A particle in a convex pentagon

The vertices are A(0, 0), B(10, 1), C(8, 7), D(5, 7) and E(2, 5). Bound the lowest eigenvalue λ of the continuum −∇² with hard walls.

Bounds are rounded outwards (lower ones down, upper ones up), and mean energies are rounded up. Gaps and errors come from the printed bounds.

Each side has a linear function d that vanishes on it, and a point's distance from it is d/|∇d|.

side | function | length | value at (6, 4) | length/distance
AB | d₁ = 10y − x | √101 | 34 | 101/34
BC | d₂ = 31 − 3x − y | 2√10 | 9 | 20/9
CD | d₃ = 7 − y | 3 | 3 | 1
DE | d₄ = 2x + 11 − 3y | √13 | 11 | 13/11
EA | d₅ = 5x − 2y | √29 | 22 | 29/22

The area is S = 47, the perimeter P = 28.365, and the last column adds up to Q = 8.6928. As 11d₁ + 17d₂ + 31d₄ = 868, the inradius is R ≤ 868/(11√101 + 17√10 + 31√13) ≤ 3.145. With j = 2.4048255… the first zero of J₀, the classical inequalities for convex regions give:

name | inequality | bound
Hersch | λ ≥ (π/2R)² | 0.2494
Makai | λ ≥ (πP/4S)² | 0.2246
Faber–Krahn | λ ≥ πj²/S | 0.3865
Pólya–Szegő | λ ≤ j²Q/2S | 0.5349
Pólya | λ ≤ (πP/2S)² | 0.8987

Next, |∇ψ|² = (∂yψ)² + (∂xψ)². The longest chords in these directions are (13/2)×(0, 1) (between D and (5, 1/2)) and (48/5)×(1, 0) (between B and (2/5, 1)). On a chord t×v, the squared derivative along v costs at least π²/t², so λ ≥ π²(4/169 + 25/2304) ≥ 0.3406.

Barta's bound is the infimum of −∇²φ/φ for a positive φ. With φ = d₁ d₂^0.9 d₃^0.5 d₄^0.3 d₅^0.7 that ratio is

0.9/d₂² + 0.25/d₃² + 2.73/d₄² + 6.09/d₅² + 12.6/(d₁d₂) + 10/(d₁d₃) + 19.2/(d₁d₄) + 35/(d₁d₅) − 0.9/(d₂d₃) + 1.62/(d₂d₄) + 16.38/(d₂d₅) − 0.9/(d₃d₄) − 1.4/(d₃d₅) − 6.72/(d₄d₅).

Exact Bernstein coefficients on 11 triangles show it to be at least 0.295. At (5.5, 4.1), where d = (35.5, 10.4, 2.9, 9.7, 19.3), it is 0.2964. This bound is below Faber–Krahn's.

Crouzeix–Raviart elements prove λ₂ ≥ 0.937, so Temple's bound is mean − variance/(0.937 − mean). The trial states are d₁d₂d₃d₄d₅ times a polynomial. The mean energy and variance below belong to the polynomial that is best for Temple, and Rayleigh's upper bound has its own.

degree | terms | mean | variance | Temple | Rayleigh | gap/Rayleigh | time
0 | 1 | 0.6558 | 0.454 | no bound | 0.6558 | – | 6 ms
1 | 3 | 0.5080 | 0.0802 | 0.3210 | 0.4930 | 35% | 9 ms
2 | 6 | 0.4921 | 0.0589 | 0.3597 | 0.4631 | 22% | 10 ms
4 | 15 | 0.5127 | 0.0568 | 0.3788 | 0.4503 | 16% | 10 ms
6 | 28 | 0.5075 | 0.0484 | 0.3948 | 0.4476 | 12% | 30 ms
8 | 45 | 0.499361 | 0.04134 | 0.4048 | 0.44681 | 9.4% | 40 ms

Lehmann–Goerisch with 616 quintic finite-element functions gives 0.4462454 ≤ λ ≤ 0.4462457. Measured from the latter, Temple's error at degree 8 is about 73 times Rayleigh's. At D, with 146.3°, ψ grows as r^1.23, but these polynomials as r².